Weighted clusters for the spin-1/2 ring-exchange model on the staggered dimer square lattice, J = (0.2, 0.5, 1), K = 1

Spins 1/2 sit on the infinite staggered dimer square lattice. Its 2D cell has two sites (A1, A2), and A2(−1,1) is A2 shifted by (−1,1) cells. Each cell's four bonds form three symmetry classes:
class 1, J₁ = 0.2: A1–A2 (making dimers)
class 2, J₂ = 0.5: A1–A2(−1,1) (making dimers)
class 3, J₃ = 1: A1–A2(−1,0), A1–A2(0,1) (making chains)
H = Σ J Sᵢ·Sⱼ + K Σ R counts each bond once, with K = 1 and ħ = 1. Each cell has a term R on the rings A1–A2(−1,1)–A1(0,1)–A2(0,1) and A1–A2–A1(1,0)–A2(0,1). It is the cyclic permutation of the four spins plus its inverse. Bound the ground-state energy per site, e.

Bounds are rounded outwards (lower ones down, upper ones up). Unless stated otherwise, gaps and percentages come from the printed numbers.

Let c₁, c₂, c₃ be the means of ⟨S·S⟩ over each class and r that of ⟨R⟩ over the rings. Then e = 0.1 c₁ + 0.25 c₂ + c₃ + r. One bond has S·S = −3/4, 1/4 at total spin 0, 1, with levels −0.15, 0.05 in class 1; −0.375, 0.125 in class 2; −0.75, 0.25 in class 3. R lies between −2 and 2. Term by term, e ≥ −(1/2) × 0.15 − (1/2) × 0.375 − 0.75 − 2 = −3.0125.

Any state bounds e from above. These repeat a unit along the given cell vectors, perhaps with commuting or disjoint gates on top, so that interval arithmetic can evaluate them on the infinite lattice.
optimized unit | repeated by | e ≤
four unentangled spins | (1,1) (1,−1) | −0.5132
one 16-site cluster | (2,−2) (1,3) | −0.9759
one 16-site cluster joined by three 4-site gates | (2,−2) (1,3) | −1.0822

For Anderson's cluster bound, spread one cell's total couplings, 0.2 for c₁, 0.5 for c₂, 2 for c₃ and 2 for r, over the matching terms in a cluster, to make an operator W. Averaged over its symmetry copies, ⟨W⟩ = 2e in the ground state, so e ≥ λ/2 for its lowest eigenvalue λ. The weights can be tuned, and other terms added with weights that cancel over equivalent places, since neither changes that average. These are six of 44 clusters tried with tuned weights, each the best trade-off of bound and simplicity in its size range, except V, picked as a weaker contrast:
I, a class-3 bond with four of its six neighbours: A1, A2(−1,0), A1(0,−1), A2(−1,1), A2, A1(−1,0)
II, a square with four of its eight neighbours: A1, A2, A1(1,0), A2(0,1), A1(0,−1), A2(−1,0), A1(1,1), A2(1,1)
III, A1 with its four neighbours and six further sites: A1, A2(−1,1), A2, A2(−1,0), A2(0,1), A1(−1,0), A1(0,1), A1(1,0), A1(0,−1), A1(1,1), A1(−1,−1)
IV, a square with its eight neighbours: A1, A2, A1(1,0), A2(0,1), A1(0,1), A2(1,0), A1(1,−1), A2(−1,1), A1(0,−1), A2(−1,0), A1(1,1), A2(1,1)
V, a class-1 bond with its six neighbours and four further sites: A1, A2, A1(1,−1), A2(−1,1), A1(1,0), A1(0,−1), A2(−1,0), A2(0,1), A1(−1,0), A1(0,1), A2(1,0), A2(0,−1)
VI, a class-2 bond with its six neighbours and eight further sites: A1, A2(−1,1), A2, A1(−1,1), A1(−1,0), A1(0,1), A2(−1,0), A2(0,1), A1(1,0), A1(0,−1), A2(−2,1), A2(−1,2), A1(1,1), A1(−1,−1), A2(−2,0), A2(0,2)

The table has certified lower bounds on e, with the number of free weights in brackets. The gap is from a row's best bound to the best trial state's energy, relative to 1.3322, that state's depth below the infinite-temperature energy 0.25.
cluster | sites | bonds by class | equal weights | tuned weights | added pair terms | added four-site terms | gap | seconds
I | 6 | 2+2+3 | −2.2075 | −2.2072 (1) | −2.2072 (2) | none free | 84% | <0.1
II | 8 | 2+2+6 | −2.0582 | −1.9810 (6) | −1.9782 (9) | −1.9688 (29) | 67% | 0.2
III | 11 | 3+3+8 | −1.6609 | −1.6237 (6) | −1.5940 (18) | −1.4872 (148) | 30% | 7
IV | 12 | 4+4+8 | −1.6977 | −1.5407 (10) | −1.5216 (23) | not run | 33% | 0.8
V | 12 | 5+4+8 | −1.6954 | −1.5727 (4) | −1.5602 (8) | −1.5160 (34) | 33% | 1
VI | 16 | 4+7+12 | −1.5799 | −1.4443 (7) | −1.4363 (19) | not run | 27% | 24
On VI, tuned weights close 27% of the gap from −1.5799 and added pair terms 1.6%.

Number the sites of VI from 1 to 16. Each row's terms share its weight evenly.
for | terms | equal weight | mean in a ground state of that W | tuned weight
c₁ | 1–3, 2–4 | 0.1 | −0.087 | 0.1
c₁ | 5–7, 6–8 | 0.1 | −0.030 | 0.1
c₂ | 1–2 | 1/14 | −0.096 | 0.5
c₂ | 5–11, 6–12, 7–10, 8–9 | 2/7 | −0.150 | 0.2
c₂ | 13–16, 14–15 | 1/7 | −0.526 | −0.2
c₃ | 1–7, 1–8, 2–5, 2–6 | 2/3 | −0.160 | 1.7
c₃ | 3–9, 3–10, 4–11, 4–12 | 2/3 | −0.291 | −0.2
c₃ | 5–15, 6–16, 7–14, 8–13 | 2/3 | −0.166 | 0.5
r | 1–2–6–8, 5–7–1–2 | 0.5 | −0.873 | 0.7
r | 1–3–9–8, 4–2–6–12, 5–11–4–2, 10–7–1–3 | 1 | −1.458 | 0.9
r | 6–8–13–16, 14–15–5–7 | 0.5 | −1.435 | 0.4
Equal weights let r be −1.458 on 1–3–9–8 but −0.873 on the equivalent 1–2–6–8. Tuning gives these two terms the weights 0.23 and 0.35, and both means become −1.218 in a mixture of the tuned W's lowest states. For total Sᶻ = 0, 1, 2, 3, 4, W's lowest levels are −2.8895, −2.8782, −2.8632, −2.7790, −2.7414, and no other sector goes below the least of them. With these rounded weights, interval Cholesky factorization proves W ≥ −2.8896, so e ≥ −1.4448. The table's −1.4443 comes from a separate certificate, with the weights tuned to seven decimals.

That optimum still tells apart operators that the lattice makes equivalent. Added terms equalize the sets (a), (b) and (c) in turn, each the best of up to four tried, using four of the twelve further free weights.
set | added terms | mean just before its turn | weight
(a) | S·S on 1–15, 1–16, 2–13, 2–14 | −0.025 | 0.3
(a) | S·S on 5–12, 6–11, 7–9, 8–10 | −0.058 | −0.3
(b) | S·S on 1–11, 1–12, 2–9, 2–10 | 0.015 | −0.11
(b) | S·S on 9–16, 10–15, 11–14, 12–13 | 0.057 | 0.11
(c) | S·S on 1–13, 1–14, 2–15, 2–16 | −0.008 | 0.04
(c) | S·S on 5–6, 7–8 | −0.012 | −0.13
(c) | S·S on 9–10, 11–12 | 0.042 | 0.09
The eleven earlier weights are now 0.2, 0, 0.46, 0.22, −0.18, 1.74, −0.1, 0.36, 0.73, 0.92, 0.35. With this rounding, W ≥ −2.8787, so e ≥ −1.4394, a gain of 0.0054. With unrounded weights, the three steps bring 53%, 19% and 28% of the gain. The table's −1.4363 comes from a separate certificate, with all 19 free weights tuned to seven decimals.

The best lower bound is the table's entry for VI with added pair terms, whose certificate isn't printed. So −1.4363 ≤ e ≤ −1.0822, which is 0.5690 to 0.9231 below the unentangled state's −0.5132. Diagonalizing 20 sites with periods (3,−1) (1,3) gives an uncertified −1.2916.
uncertified mean | optimum of cluster VI | best trial state | difference × coefficient in e
c₁ | −0.0902 | −0.0667 | 0.0024
c₂ | −0.1622 | −0.0768 | 0.0214
c₃ | −0.1817 | −0.1241 | 0.0576
r | −1.2050 | −0.9323 | 0.2727
The last column adds up to 0.3541, which is cluster VI's gap.

Retuning cluster IV, without added terms, at other values of K gives these bounds, beside its uncertified means:
K | e ≥ | c₁ | c₂ | c₃ | r
0.25 | −0.6120 | −0.06 | −0.22 | −0.29 | −1.05
0.5 | −0.9031 | −0.08 | −0.20 | −0.23 | −1.23
0.75 | −1.2181 | −0.09 | −0.18 | −0.20 | −1.28
1.25 | −1.8668 | −0.11 | −0.16 | −0.18 | −1.31
1.5 | −2.1947 | −0.11 | −0.16 | −0.17 | −1.31
2 | −2.8538 | −0.11 | −0.15 | −0.16 | −1.32
Used as a trial state at another K, the original ground state has energy e + (r)(K − 1), which can't be below that row's bound. Since e ≤ −1.0822, K = 2 gives r ≥ (−2.8538 + 1.0822)/1 ≥ −1.772 and K = 0.25 gives r ≤ (−0.6120 + 1.0822)/(−0.75) ≤ −0.626.